Bosons at fillings 1, 3 and 10 of the lowest Landau level, between two metal gates and a contact force

Spinless bosons on the infinite plane are confined to the lowest Landau level, with ν particles per flux quantum. Lengths are in magnetic lengths. Metal planes lie at distance 4 on both sides. The pair potential is v(r) = 5 Σⱼ (−1)ʲ/√(r² + 64j²), summed over all integers j, with transform v̂(k) = 5 × 2π tanh(4k)/k. A contact force adds the pseudopotential V₀ = 1. We bound ε, the least interaction energy per particle less the uniform mean field, in this projected model.

Bounds are rounded outwards: lower ones and their terms down, and upper ones (the trial states' energies) up. Gaps and percentages come from the printed numbers.

The guiding centres Rⱼ have a structure factor s = ⟨|Σⱼ exp(ik·Rⱼ)|²⟩/N ≥ 0, averaged over angles and without the mean density's peak. Write x = k² and [f] = ∫s f exp(−x/2) dx. A particle has on average aₘ = 2ν − 2(−1)ᵐ + [Lₘ] ≥ 0 partners of relative angular momentum m, with Laguerre's Lₘ(x). The statistics make aₘ = 0 for odd m. With U = 1 + v̂/(4π), ε = ε₀ + [U]/2, where ε₀ = −½∫U exp(−x/2) dx = −3.709, rounded down. Since s ≥ 0, any W ≤ U has [W] ≤ [U]. A certificate is a W whose moment the constraints bound from below. Interval arithmetic proves each inequality for all x > 0.

ν = 1.
W = −0.447L₁ + 0.084L₃ + 0.051L₄ + 0.019L₅ = −0.293 − 0.104x + 0.748x²/2 − 0.478x³/6 + 0.146x⁴/24 − 0.019x⁵/120 ≤ U

x | 0.5 | 1 | 2 | 4 | 6.5 | 10 | 14
U | 4.511 | 3.498 | 2.768 | 2.250 | 1.981 | 1.791 | 1.668
W | −0.261 | −0.097 | 0.450 | 1.572 | 1.976 | 1.400 | 1.492

So [W] = 0.79 + 0.586ν + 0.051a₄, and ε ≥ −3.709 + 0.688 = −3.021.

ν = 3.
W = −0.35L₁ + 0.05L₃ = −0.3 + 0.2x + 0.15x²/2 − 0.05x³/6 ≤ U

x | 0.5 | 1 | 2 | 4 | 7.4 | 10 | 15
U | 4.511 | 3.498 | 2.768 | 2.250 | 1.919 | 1.791 | 1.645
W | −0.182 | −0.033 | 0.333 | 1.167 | 1.910 | 0.867 | −8.550

So [W] = 0.6 + 0.6ν, and ε ≥ −3.709 + 1.200 = −2.509.

ν = 10. Use the same certificate.

So [W] = 0.6 + 0.6ν, and ε ≥ −3.709 + 3.300 = −0.409.

From above, a condensate with one vortex in each cell of area 2π has ε = νΣU(G²) exp(−G²/2), over nonzero reciprocal vectors. The triangular lattice's first shells, of six each, have G² = 4π/√3 times 1, 3 and 4, where U = 1.928, 1.536 and 1.464. The table sums all shells, unrounded. Laughlin's 1/p state has aₘ = 0 for m < p, so its energy is at most the largest that the constraints then allow.

State | ν = 1 | ν = 3 | ν = 10
triangular vortex lattice | 0.31 | 0.93 | 3.08
square vortex lattice | 0.36 | 1.08 | 3.59
domains of Laughlin's 1/2 and a vortex lattice | 1.53 (lattice at ν = 5/4) | 3.27 (lattice at ν = 13/4) | –

Optimized lower bounds follow, first from the pair constraints up to a given m, and last with one group of them left out.

Constraints | ν = 1 | ν = 3 | ν = 10 | Time
s ≥ 0 alone | −3.71 | −3.71 | −3.71 | –
m ≤ 1 | −3.71 | −3.71 | −3.71 | 0.01 s
m ≤ 3 | −3.11 | −2.51 | −0.40 | 0.03 s
m ≤ 5 | −3.02 | −2.42 | −0.28 | 0.03 s
m ≤ 7 | −3.02 | −2.42 | −0.28 | 0.05 s
m ≤ 11 | −3.01 | −2.40 | −0.25 | 0.05 s
m ≤ 15 | −3.00 | −2.40 | −0.25 | 0.09 s
m ≤ 19 | −3.00 | −2.40 | −0.25 | 0.1 s
m ≤ 19 without the statistics' zeros | −3.71 | −3.71 | −3.71 | –
m ≤ 19 without aₘ ≥ 0 | −3.10 | −2.48 | −0.33 | –

With gaps relative to |ε₀|:
At ν = 1, −3.00 ≤ ε ≤ 0.31 (89%).
At ν = 3, −2.40 ≤ ε ≤ 0.93 (90%).
At ν = 10, −0.25 ≤ ε ≤ 3.08 (90%).

The first amplitudes at the relaxations' optima are uncertified, and 0 means under 0.0005.

m | 0 | 2 | 4 | 6
pseudopotential Vₘ | 4.60 | 0.884 | 0.482 | 0.311
ν = 1: aₘ with pair constraints | 0.72 | 7.38 | 0 | 4.36
in the best trial state | 2.32 | 6.13 | 0 | 8.57
ν = 3: aₘ with pair constraints | 5.35 | 19.71 | 0 | 20.59
in the best trial state | 6.96 | 18.39 | 0 | 25.71
ν = 10: aₘ with pair constraints | 21.58 | 62.65 | 0 | 80.25
in the best trial state | 23.19 | 61.31 | 0 | 85.71